Is there a gap in a chain of 4 species with biased exchange?

Each site of an infinite chain has the states |0⟩, |1⟩, |2⟩, |3⟩, and H = Σhᵢ, where hᵢ acts on 2 consecutive sites as P₁ + P₂ + P₃ + 3P₄ + P₅ + 2P₆, with orthogonal projectors on
P₁: |01⟩ − 2|10⟩
P₂: |02⟩ − 4|20⟩
P₃: |03⟩ − 2|30⟩
P₄: |12⟩ − 2|21⟩
P₅: |13⟩ − 3|31⟩
P₆: |23⟩ − 2|32⟩
Bound Δ, the infimum of the positive spectrum over all finite defects and domain walls between zero-energy states.

All bounds are rounded outwards (lower ones down, upper ones up). The percentage after “at least” comes from the printed bounds, and is rounded down.

The moves conserve the counts N(1), N(2) and N(3). Up to period 3, the repeating patterns on which no term acts are 0, 1, 2 and 3.

Upper bounds. H maps a finite defect in such patterns only to other shapes and positions of it, and any positive level among these is at least Δ (z is the Bloch phase per step, tried at ±1). A search of hundreds of defects for low levels gave these examples:
- …111 2 111… only hops, in steps of 1. On it 5H = 15 − 6z − 6z⁻¹. At z = 1 this is 3/5.
- …000 2 000… only hops, in steps of 1. On it 17H = 17 − 4z − 4z⁻¹. At z = 1 this is 9/17.
- …000 1 000… only hops, in steps of 1. On it 5H = 5 − 2z − 2z⁻¹. At z = 1 this is 1/5.

On 3 sites, h₁+h₂ splits the strings on which it acts into connected classes. Those with the lowest nonzero levels are:
001 010 100 (and 3 more with this spectrum): [[1,−2,0], [−2,5,−2], [0,−2,4]]/5, eigenvalues 0, 3/5, 7/5
002 020 200 (and 1 more with this spectrum): [[1,−4,0], [−4,17,−4], [0,−4,16]]/17, eigenvalues 0, 13/17, 21/17
012 021 102 120 201 210: [[68,−102,−34,0,0,0], [−102,209,0,0,−20,0], [−34,0,73,−20,0,0], [0,0,−20,131,0,−102], [0,−20,0,0,97,−34], [0,0,0,−102,−34,272]]/85, eigenvalues 0, 0.734, 0.967, 1.29, 3.12, …
013 031 103 130 301 310: [[3,−3,−4,0,0,0], [−3,11,0,0,−4,0], [−4,0,10,−4,0,0], [0,0,−4,9,0,−3], [0,−4,0,0,10,−4], [0,0,0,−3,−4,17]]/10, eigenvalues 0, 3/5 (×2), 7/5 (×2), 2
023 032 203 230 302 320: [[39,−68,−20,0,0,0], [−68,153,0,0,−34,0], [−20,0,97,−34,0,0], [0,0,−34,102,0,−68], [0,−34,0,0,73,−20], [0,0,0,−68,−20,216]]/85, eigenvalues 0, 0.604, 0.766, 1.41, 2.27, …
113 131 311 (and 1 more with this spectrum): [[1,−3,0], [−3,10,−3], [0,−3,9]]/10, eigenvalues 0, 7/10, 13/10
123 132 213 231 312 321: [[10,−8,−12,0,0,0], [−8,17,0,0,−3,0], [−12,0,25,−3,0,0], [0,0,−3,13,0,−8], [0,−3,0,0,15,−12], [0,0,0,−8,−12,40]]/10, eigenvalues 0, 0.784, 1.25, 2.01, 3.29, …

Lower bounds. Let εₘ be the least nonzero level of m consecutive terms with open ends. Terms more than 1 apart commute, so their products are ≥ 0, and ‖h‖ ≤ 3. Squaring the block and adding its translates, as Knabe did, then gives Δ ≥ (mεₘ − 3)/(m − 1), which no length below makes positive. A semidefinite program also finds a γ for which H² − γH splits into positive m-term pieces and positive distant products, so Δ ≥ γ.
m | largest matrix | εₘ ≥ | in the class of | unknowns in the program | γ | seconds
2 | 6 | 3/5 | 001 | 6 | 0.199999 | 0.07
3 | 24 | 0.4343 | 0001 | – | not run | 0.03
4 | 60 | 0.3527 | 00001 | – | not run | 0.08
5 | 180 | 0.3071 | 000001 | – | not run | 0.3

A short certificate, checked exactly, is M = {h₁,h₂} + ΣᵢΣ_P aᵢ(P) g(P) Pᵢ ≥ 0, where h = Σg(P) P:
projector | g | a₁, a₂ | g − Σa
P₁, P₃ | 1 | 2/5, 2/5 | 1/5
P₂ | 1 | 1/2, 3/10 | 1/5
P₄ | 3 | 3/2, 13/10 | 1/5
P₅ | 1 | 1/3, 7/15 | 1/5
P₆ | 2 | 1/2, 13/10 | 1/5
The anticommutators have total weight 1 at distance 1, as in H², and farther terms commute and have products ≥ 0. So the translates of M add up to at most H² − (1/5)H, and Δ ≥ 1/5. On the tightest classes of connected states on which a term acts, M is
001 010 100 (and 3 more with this spectrum): [[2,−6,4], [−6,18,−12], [4,−12,8]]/25, eigenvalues 0 (×2), 28/25
012 021 102 120 201 210: [[935,−1590,−360,80,240,0], [−1590,2917,408,0,−620,80], [−360,408,367,−340,0,240], [80,0,−340,1965,408,−3306], [240,−620,0,408,788,−1272], [0,80,240,−3306,−1272,6596]]/850, eigenvalues 0, 0.0681, 0.246, 0.887, 4.68, …
013 031 103 130 301 310: [[25,−39,−42,24,18,0], [−39,129,18,0,−90,24], [−42,18,108,−78,0,18], [24,0,−78,77,18,−87], [18,−90,0,18,108,−126], [0,24,18,−87,−126,309]]/150, characteristic polynomial x²(25x − 28)(5625x³ − 22050x² + 18155x − 234), eigenvalues 0 (×2), 0.0131, 28/25, 1.15, 2.75
023 032 203 230 302 320: [[507,−1060,−220,80,272,0], [−1060,2380,160,0,−700,80], [−220,160,788,−592,0,272], [80,0,−592,986,160,−1524], [272,−700,0,160,367,−540], [0,80,272,−1524,−540,3480]]/850, eigenvalues 0, 0.0141, 0.0854, 1.18, 3.57, …
113 131 311 (and 1 more with this spectrum): [[14,−51,27], [−51,190,−111], [27,−111,90]]/300, characteristic polynomial x(90000x² − 88200x + 5369), eigenvalues 0, 0.0652, 0.915
223 232 322 (and 1 more with this spectrum): [[13,−34,16], [−34,89,−42], [16,−42,20]]/25, characteristic polynomial x(625x² − 3050x + 21), eigenvalues 0, (61 − 10√37)/25, (61 + 10√37)/25

The certificate meets the last defect's level, so Δ = 1/5 exactly. The level ε₅ exceeds Δ by at least 53%.